Bounds on ground-state correlations in the infinite-U Hubbard model on the dimerized chain at n = 3/8

Spin-½ electrons move on an infinite one-dimensional lattice with sites A and B in each cell, and the operators c are projected so that no site is doubly occupied. Each cell's bonds, with the far end's cell offset in brackets, are of two types:
  α (strong): A–B, with t = 1
  β (weak): B–A(1), with t = 0.8
Each site has two bonds.

  H = −Σ_bonds t T_ij,

with T_ij = Σ_σ (c†_iσ c_jσ + h.c.) and n_i = n_i↑ + n_i↓. There are n = 3/8 electrons per site, or 3/4 per cell, and e is the ground-state energy per site. What can be proved about ⟨S(A0)·S(B0)⟩ and ⟨T(A0,B0)⟩, with S_i the spin at i, and about other local means, in any ground state averaged over the translations and point symmetries of H? Sites are named by position, so B1 is site B of cell 1.

Bounds and proved ranges are rounded outwards (lower ends down, upper ends up), and a tiny safety margin can shift even round values. Percentages and ratios come from the printed numbers.

Averaging also over spin rotations changes none of the means bounded here. The state's expectation values (moments) have the given density, and obey four more kinds of constraint. Minimizing and maximizing a mean over all symmetric moments that do so is a semidefinite program, whose dual certifies the range.

Positivity: ⟨O†O⟩ ≥ 0 for every O on one bond, and for all linear combinations of the following. Operators are taken from windows: those of radius 0 to 7, counted in bonds, around the sites B0 A1 hold 2, 4, 6, 8, 10, 12, 14 and 16 sites. The largest supplies c_i. That of radius 4 supplies S_i; n_i; c†_i c_j; c_i c_j; ñ_i c_j; S_i c_j; S_i S_j; S_i c_l. Here a pair i, j is a bond; l is two bonds from i; ñ_i = n_i − 2/3. Adjoints and all spin components are included. Positivity is also imposed for all O on the sites A0 B0 A1 B1. These involve 667 moments and give e ≥ −0.5440.

Energy: a ground state lies below every trial state. Uncorrelated sites, filled at random, have energy 0. A Fermi sea with one fixed spin direction on each site (a net spin of 0.19 per site) gives e ≤ −0.5317. A matrix-product state of bond dimension 16 gives e ≤ −0.5317, with Sᶻ = 3/8 per cell. So the moments' energy is held below −0.5317.

Stationarity: ⟨[H, O]⟩ = 0 for every number-conserving O. A search among O of low degree gave 13 independent equations with no new moments.

Stability: the state is a ground state of H − μN for some chemical potential μ, so ⟨O†[H − μN, O]⟩ ≥ 0. This is imposed for linear combinations of one-site operators from the window of radius 4. Since μ is unknown, they have to conserve N. For Hermitian O it is the sum rule ⟨[O, [H, O]]⟩ ≥ 0:
  O = n(A1) gives ⟨T(A1,B1)⟩ + 0.8⟨T(B0,A1)⟩ ≥ 0.

The table has the proved ranges as constraints are added, and then as some are weakened again.
constraints | ⟨S(A0)·S(B0)⟩ | ⟨T(A0,B0)⟩ | seconds
single bonds and energy | −0.108 to 0.036 | 0.463 to 0.751 | <0.1
positivity and energy | −0.049 to 0.020 | 0.535 to 0.721 | 3
+ stationarity | −0.039 to 0.016 | 0.572 to 0.683 | 3
+ stability | −0.039 to 0.016 | 0.572 to 0.683 | 3
no energy ceiling | −0.282 to 0.094 | −0.001 to 0.748 | 2
no energy ceiling and no stability | −0.282 to 0.094 | −0.748 to 0.748 | 3
For ⟨S(A0)·S(B0)⟩, stationarity narrows the range by 20%. With no ceiling it is 6.8 times as wide. For ⟨T(A0,B0)⟩, stationarity narrows the range by 40%. With no ceiling it is 6.7 times as wide, and there stability cuts 50% of the range.

With all constraints, the proved ranges are these, beside uncertified values.
mean | bonds apart | proved range | best trial state | mean field
⟨T(A0,B0)⟩ | 1 | 0.572 to 0.683 | 0.634 | 0.634
⟨T(B0,A1)⟩ | 1 | 0.475 to 0.614 | 0.537 | 0.537
⟨T(A0,A1)⟩ | 2 | 0.211 to 0.421 | 0.282 | 0.225
⟨T(B0,A2)⟩ | 3 | −0.184 to 0.332 | 0.031 | −0.103
⟨T(A0,B1)⟩ | 3 | −0.106 to 0.347 | 0.070 | −0.052
⟨S(A0)·S(B0)⟩ | 1 | −0.039 to 0.016 | −0.003 | 0.010
⟨S(B0)·S(A1)⟩ | 1 | −0.054 to 0.024 | −0.006 | 0.017
⟨S(A0)·S(A1)⟩ | 2 | −0.084 to 0.036 | −0.011 | 0.032
⟨S(A0)·S(B1)⟩ | 3 | −0.122 to 0.047 | −0.012 | 0.035
⟨S(B0)·S(A2)⟩ | 3 | −0.145 to 0.121 | −0.011 | 0.035
⟨S(A0)·S(A2)⟩ | 4 | −0.152 to 0.149 | −0.011 | 0.034
⟨n(B0) n(A1)⟩ | 1 | 0.039 to 0.100 | 0.068 | 0.068
⟨n(A0) n(B0)⟩ | 1 | 0.019 to 0.067 | 0.040 | 0.040
⟨n(A0) n(A1)⟩ | 2 | 0.103 to 0.146 | 0.128 | 0.128
⟨n(A0) n(B1)⟩ | 3 | 0.082 to 0.192 | 0.140 | 0.140
⟨n(B0) n(A2)⟩ | 3 | 0.083 to 0.198 | 0.138 | 0.138

The sign of the spin correlation is left open for ⟨S(A0)·S(B0)⟩, ⟨S(B0)·S(A1)⟩, ⟨S(A0)·S(A1)⟩, ⟨S(A0)·S(B1)⟩, ⟨S(B0)·S(A2)⟩ and ⟨S(A0)·S(A2)⟩. The ranges exclude none of the mean-field values. The energy itself is known to 2.3% of the 0.5317 gained over the uncorrelated sites: −0.5440 ≤ e ≤ −0.5317.